Casimir bounds for spins 3/2 and 2 on a bow tie

Site 1 has spin s = 3/2; sites 2, 3, 4, 5 have spin s = 2. H = Σ J Sᵢ·Sⱼ over 6 bonds:
J = 1 on 1–2, 1–3, 1–4, 1–5, 2–3, 4–5
Bound E₀, the lowest of its 2500 energies, by splitting H into solvable pieces.

Bounds are rounded outwards (lower ones down, upper ones up). Gaps, the slack and its shares come from the printed numbers.

If H is a sum of pieces, E₀ is at least the sum of their lowest eigenvalues. S(A) sums the spins on the sites A, so S(A)² = Σ s(s+1) + 2Σ Sᵢ·Sⱼ. Two such spins of sizes a and b, coupled to c (written a ⊗ b → c), have S(A)·S(B) = [c(c+1) − a(a+1) − b(b+1)]/2. Images are under the 8 symmetries generated by (4 5), (2 3) and (2 4)(3 5).

Minimizing each bond, E₀ ≥ −4×(3/2)×(2 + 1) − 2×2×(2 + 1) = −30. That would need S₁·S(2,3,4,5) = −4×4.5 = −18, below its minimum −13.5.

A star is a site with some of its neighbours. A linear program shares the couplings among stars:
  0.5 S₁·S(2,3,4,5) ≥ −0.5×(3/2)×(8 + 1) = −6.75
  0.5 S₂·S(1,3) ≥ −0.5×2×(7/2 + 1) = −4.5; likewise S₃·S(1,2), S₄·S(1,5) and S₅·S(1,4)
Pairs in several pieces get their full J: 2×0.5 = 1 on 1–2, 2–3 (and pairs equivalent by symmetry). So E₀ ≥ −6.75 − 4×4.5 = −24.75. No weights do better: ⟨Sᵢ·Sⱼ⟩ = −3.375 on 1–2, 1–3, 1–4, 1–5; −5.625 on 2–3, 4–5 obeys all such inequalities at this energy. But it makes S(1,2,3)² = 15.75 + 2×(−2×3.375 − 5.625) = −9, below its minimum 0.75.

Adding triangles:
  0.5 S(1,2,3)² ≥ 0.5×(1/2)×(3/2) = 0.375; likewise S(1,4,5)²
Subtract the squares' s(s+1) terms, 1×3.75 + 2×6 = 15.75. So E₀ ≥ 2×0.375 − 15.75 = −15.

S(A)², S(B)² and S(A)·S(B) commute, so mixed pieces are solvable too, bonded or not:
  0.94 S₁·S(2,3,4,5) + 0.236 S(2,3,4,5)² is least at 3/2 ⊗ 2 → 1/2: 0.94×(−4.5) + 0.236×6 = −2.814
  −0.472 S(2,3)·S(4,5) + 0.189 S(2,3)² + 0.189 S(4,5)² is least at 0 ⊗ 0 → 0: −0.472×0 + 0.189×0 + 0.189×0 = 0
  0.06 S₁·S(2,3) + 0.075 S(2,3)² is least at 3/2 ⊗ 1 → 1/2: 0.06×(−2.5) + 0.075×2 = 0 [2 images]
Pairs in several pieces get their full J: 0.94 + 0.06 = 1 on 1–2; 0.472 + 0.378 + 0.15 = 1 on 2–3; 0.472 − 0.472 = 0 on 2–4 (and pairs equivalent by symmetry). Subtract the squares' s(s+1) terms, 2×6 = 12. So E₀ ≥ −2.814 − 12 = −14.814.

Any state's mean energy bounds E₀ from above. A collinear state with 2, 4 down frustrates 1–3, 1–5 and gives −2×4 − 2×3 + 2×3 = −8. In a coupled state Sᵢ acts as gᵢS(A) (projection theorem), with g = 1 at first. Joining A to B adds the energy K times the product S(A)·S(B), where K = Σ J gᵢgⱼ over the bonds between them:
  S₄ with S₅, 2 ⊗ 2 → 1: product (2 − 6 − 6)/2 = −5, K = 1, energy −5; g scales by 1/2 and 1/2.
  S₂ with S₃, 2 ⊗ 2 → 1: product (2 − 6 − 6)/2 = −5, K = 1, energy −5; g scales by 1/2 and 1/2.
  S(2,3) with S(4,5), 1 ⊗ 1 → 2: product (6 − 2 − 2)/2 = 1, K = 0, energy 0; g scales by 1/2 and 1/2.
  S₁ with S(2,3,4,5), 3/2 ⊗ 2 → 1/2: product (0.75 − 3.75 − 6)/2 = −4.5, K = 4×1×(1/4) = 1, energy −4.5.
So E₀ ≤ −2×5 − 4.5 = −14.5, with S = 1/2.

method | certified E₀ | relative gap to −14.500
6 bonds | ≥ −30.000 | 107%
+ 15 stars | ≥ −24.750 | 71%
+ 2 triangles | ≥ −15.000 | 3.4%
4 pieces as above | ≥ −14.814 | 2.2%
best mixed pieces found (<0.1 s) | ≥ −14.813 | 2.2%
SDP, ⟨O†O⟩ ≥ 0 for O linear in the spins (3 moments, <0.1 s) | ≥ −15.751 | 8.6%
SDP, O quadratic (16 moments, <0.1 s) | ≥ −14.558 | 0.40%
collinear | ≤ −8.000 | 45%
coupled | ≤ −14.500 | 0
diagonalization (blocks ≤ 60, <0.1 s) | −14.50001 to −14.49999 | <0.001%

Uncertified ⟨Sᵢ·Sⱼ⟩, averaged over images, in the ground state (coupled state in brackets): −1.12 (−1.13) on 1–2, −5.00 (−5.00) on 2–3. The last split's slack, −14.5 + 14.814 = 0.314, divides among its pieces by how far their means in that state (from unrounded correlations) exceed their minima:
piece | mean | minimum | share with images
−0.472 S(2,3)·S(4,5) + 0.189 S(2,3)² + 0.189 S(4,5)² | 0.284 | 0 | 90%
0.06 S₁·S(2,3) + 0.075 S(2,3)² | 0.015 | 0 | 10%
0.94 S₁·S(2,3,4,5) + 0.236 S(2,3,4,5)² | −2.814 | −2.814 | 0%

Diagonalization finds S = 1/2 for the ground state. It puts other total spins, led by 3/2, above −14.001, so at least 0.499 higher.